Building Bazley's bound for ¹Σg⁺, ³Σu⁺ and ¹Σu⁺ in Li₂H⁵⁺ (line, R = 2 bohr)

Two electrons move in the continuum around fixed nuclei: Li(1), H and Li(2) lie on a line in that order, with spacing R, where R = 2. In atomic units Ĥ = h₁ + h₂ + 1/r₁₂, with h = −∇²/2 − 3/r_Li(1) − 1/r_H − 3/r_Li(2). Energies omit the nuclear repulsion, 2·3/2 + 9/4 = 5.25. The point group is D∞h, of whose rotations about the z axis only multiples of 45° are used to sort the states. In each of the sectors ¹Σg⁺ (totally symmetric), ³Σu⁺ (transforming like z) and ¹Σu⁺, the levels are E₀ ≤ E₁ ≤ …, with each multiplet counted once. Which configurations carry the lower bound on E₀?

Bounds are rounded outwards (lower ones down, upper ones up), and M's diagonal is rounded up with a margin. Gaps and percentages come from the printed numbers.

The states of h below −1.11 are counted by the eigenvalues above 1 of its Birman–Schwinger kernel. Expanding that in 1950 Sturmians, with a bound on the rest, shows that eigenvalue number 30 is at most 0.983, so there are only 29: 6×σg + 5×σu + 3×πu + 3×πg + δg + δu + φu. Gaussian orbitals |i⟩ approximate those, and 2×σg + πu + πg + 2×σu more, marked °, allow for correlation. Bounds on their residuals prove h ≥ Σ eᵢ|i⟩⟨i| − 1.11(1 − P), where P projects on all 37. These are the main ones used below, with their radius about the centre of charge, their mean inverse distance from each kind of centre (which shows where they sit) and their e:

orbital | √⟨r²⟩ | ⟨1/r_Li(1)⟩ | ⟨1/r_H⟩ | e
1σg | 2.06 | 1.62 | 0.51 | −5.759
1σu | 2.06 | 1.62 | 0.51 | −5.757
2σg | 1.22 | 0.55 | 1.30 | −3.297
2σu | 1.8 | 0.65 | 0.70 | −2.383
3σg | 3.0 | 0.49 | 0.41 | −2.108
3σu | 3.2 | 0.52 | 0.35 | −2.062
5σg | 2.7 | 0.52 | 0.50 | −1.392
5σu | 5.0 | 0.29 | 0.23 | −1.165
7σg° | 2.9 | 0.75 | 0.63 | −0.927
8σg° | 2.7 | 1.40 | 0.62 | −0.496
6σu° | 3.1 | 0.95 | 0.44 | −0.187
7σu° | 2.4 | 1.44 | 0.51 | −0.089

Without repulsion a configuration has its bare energy, the sum of its e. A state with an electron outside P is only known to lie above −5.759 − 1.11 = −6.869, a ceiling on every bound from these orbitals. Bazley's projection restores part of the repulsion: by Cauchy–Schwarz, 1/r₁₂ is at least the operator that is (Q r₁₂ Q)⁻¹ on a set Q of configurations and 0 elsewhere, so that replacement lowers every level. A bound is set either by an eigenvalue of the matrix inside Q or by something left outside. Q starts from the lowest configuration. Each later step adds the lowest one outside if that holds the bound down, and otherwise the one that gains most at that step. The first few give a certificate: with their bare energies D on a diagonal and a rounded matrix M ≥ Q r₁₂ Q, completing squares in D + M⁻¹ − x leaves as many negative ones as there are eigenvalues below x. That is done with the exact M⁻¹ and shown rounded, without terms under 0.0005, and rounding M and x can leave it a little below the table's row for the same configurations. The conclusions use each table's last row, and not these short certificates.

¹Σg⁺ has 8·9/2 (σg⊗σg) + 7·8/2 (σu⊗σu) + 4·5/2 (πu⊗πu) + 4·5/2 (πg⊗πg) + 1·2/2 (δg⊗δg) + 1·2/2 (δu⊗δu) + 1·2/2 (φu⊗φu) = 87 configurations. From above, 128 correlated Gaussians give −11.2590, which leaves 0.2590 to recover from bare (1σg)².

added to Q | its bare energy | bound set by | E₀ ≥ | recovered
(1σg)² | −5.759 − 5.759 = −11.518 | (1σu)² | −11.514 | 1.5%
(1σu)² | −5.757 − 5.757 = −11.514 | Q's matrix | −11.267 | 96.9%
1σu 2σu | −5.757 − 2.383 = −8.140 | Q's matrix | −11.266 | 97.3%
1σg 2σg | −5.759 − 3.297 = −9.056 | Q's matrix | −11.265 | 97.7%
1σu 6σu° | −5.757 − 0.187 = −5.944 | Q's matrix | −11.265 | 97.7%
1σu 3σu | −5.757 − 2.062 = −7.819 | Q's matrix | −11.264 | 98.1%
1σu 5σu | −5.757 − 1.165 = −6.922 | Q's matrix | −11.264 | 98.1%
all 87 |  | Q's matrix | −11.263 | 98.5%

For the first three, with x = −11.267:

rows of M | rows of M⁻¹, to four decimals | diagonal of D + M⁻¹ − x
2.38  −1.64  −0.23 | 0.8075  0.5543  0.0557 | 0.5565
−1.64  2.38  0.09 | 0.5543  0.8013  0.0227 | 0.5543
−0.23  0.09  2.44 | 0.0557  0.0227  0.4142 | 3.5412

The quadratic form is about 3.541(v₃ + 0.016v₁ + 0.006v₂)² + 0.556(v₁ + 0.997v₂)² + 0.0018v₂². Outside Q nothing is below 1σg 2σg at −9.056, so E₀ ≥ −11.267, against the table's −11.266. Ignoring everything outside Q, (1σg)² alone, with its own ⟨r₁₂⟩, would give the false −11.518 + 1/2.367 ≈ −11.096. Using only M's diagonal would give −11.098, which is 0.1610 above the upper bound.

³Σu⁺ has 8·7 (σg⊗σu) + 4·4 (πu⊗πg) + 1·1 (δg⊗δu) = 73 configurations. From above, 128 correlated Gaussians give −11.2590, which leaves 0.2570 to recover from bare 1σg 1σu.

added to Q | its bare energy | bound set by | E₀ ≥ | recovered
1σg 1σu | −5.759 − 5.757 = −11.516 | Q's matrix | −11.267 | 96.9%
1σg 2σu | −5.759 − 2.383 = −8.142 | Q's matrix | −11.266 | 97.3%
1σu 2σg | −5.757 − 3.297 = −9.054 | Q's matrix | −11.265 | 97.7%
1σg 3σu | −5.759 − 2.062 = −7.821 | Q's matrix | −11.265 | 97.7%
1σg 6σu° | −5.759 − 0.187 = −5.946 | Q's matrix | −11.264 | 98.1%
1σg 5σu | −5.759 − 1.165 = −6.924 | Q's matrix | −11.264 | 98.1%
1σu 7σg° | −5.757 − 0.927 = −6.684 | Q's matrix | −11.264 | 98.1%
all 73 |  | Q's matrix | −11.263 | 98.4%

For the first three, with x = −11.266:

rows of M | rows of M⁻¹, to four decimals | diagonal of D + M⁻¹ − x
4.01  −0.22  0.19 | 0.2511  0.0182  −0.0158 | 0.0011
−0.22  2.49  −0.63 | 0.0182  0.4330  0.1176 | 3.5570
0.19  −0.63  2.29 | −0.0158  0.1176  0.4703 | 2.6823

The quadratic form is about 3.557(v₂ + 0.005v₁ + 0.033v₃)² + 2.678(v₃ − 0.006v₁)² + 0.0009v₁². Outside Q nothing is below 1σu 3σg at −7.865, so E₀ ≥ −11.266, against the table's −11.265.

¹Σu⁺ has 8·7 (σg⊗σu) + 4·4 (πu⊗πg) + 1·1 (δg⊗δu) = 73 configurations. From above, 128 correlated Gaussians give −9.8047, which leaves 1.7113 to recover from bare 1σg 1σu.

added to Q | its bare energy | bound set by | E₀ ≥ | recovered
1σg 1σu | −5.759 − 5.757 = −11.516 | Q's matrix | −10.152 | 79.7%
1σg 3σu | −5.759 − 2.062 = −7.821 | Q's matrix | −10.144 | 80.2%
1σu 3σg | −5.757 − 2.108 = −7.865 | Q's matrix | −10.127 | 81.2%
1σu 8σg° | −5.757 − 0.496 = −6.253 | Q's matrix | −10.116 | 81.8%
1σg 7σu° | −5.759 − 0.089 = −5.848 | Q's matrix | −10.100 | 82.7%
1σu 5σg | −5.757 − 1.392 = −7.149 | Q's matrix | −10.090 | 83.3%
1σg 2σu | −5.759 − 2.383 = −8.142 | Q's matrix | −10.075 | 84.2%
all 73 |  | Q's matrix | −9.962 | 90.8%

For the first three, with x = −10.13:

rows of M | rows of M⁻¹, to four decimals | diagonal of D + M⁻¹ − x
0.734  −0.128  −0.118 | 1.3931  0.0923  0.0909 | 0.0071
−0.128  3.344  −1.435 | 0.0923  0.3746  0.1679 | 2.6836
−0.118  −1.435  3.266 | 0.0909  0.1679  0.3833 | 2.6483

The quadratic form is about 2.684(v₂ + 0.034v₁ + 0.063v₃)² + 2.638(v₃ + 0.032v₁)² + 0.0012v₁². Outside Q nothing is below 1σu 2σg at −9.054, so E₀ ≥ −10.13, against the table's −10.127.

Taking out of the full Q every configuration with an orbital of one symmetry lowers the bounds by:

orbitals | ¹Σg⁺ | ³Σu⁺ | ¹Σu⁺
σg | 0.255 (to bare (1σg)²) | 0.253 (to bare 1σg 1σu) | 1.554 (to bare 1σg 1σu)
σu | 0.251 (to bare (1σu)²) | 0.253 (to bare 1σg 1σu) | 1.554 (to bare 1σg 1σu)
πu | under 0.001 | under 0.001 | 0.032
πg | under 0.001 | under 0.001 | 0.032
δg | under 0.001 | under 0.001 | under 0.001
δu | under 0.001 | under 0.001 | under 0.001
φu | under 0.001 | unused | unused

The full bounds took 23 s. In the vector that attains each (uncertified), the slack comes from the projected repulsion and from replacing h by e. Those two parts reach from the unrounded bound up to that vector's own true energy, and so need not add up to the gap to the Gaussians' upper bound. That gap is also given relative to the ionization energy (the ion's ground energy, from a separate trial function, less this level's upper bound: −5.757 + 11.259 = 5.502 for ¹Σg⁺, −5.757 + 11.259 = 5.502 for ³Σu⁺, −5.757 + 9.804 = 4.047 for ¹Σu⁺).

sector | leading weights | true − projected repulsion | ⟨h₁ + h₂⟩ − bare | gap
¹Σg⁺ | (1σg)² 0.501, (1σu)² 0.498 | under 0.0002 | 0.0039 | 0.0040 (0.073%)
³Σu⁺ | 1σg 1σu 0.999 | under 0.0002 | 0.0039 | 0.0040 (0.073%)
¹Σu⁺ | 1σg 1σu 0.978, 1σu 2σg 0.0066 | 1.6414 − 1.4731 = 0.1683 | 0.0131 | 0.1573 (3.9%)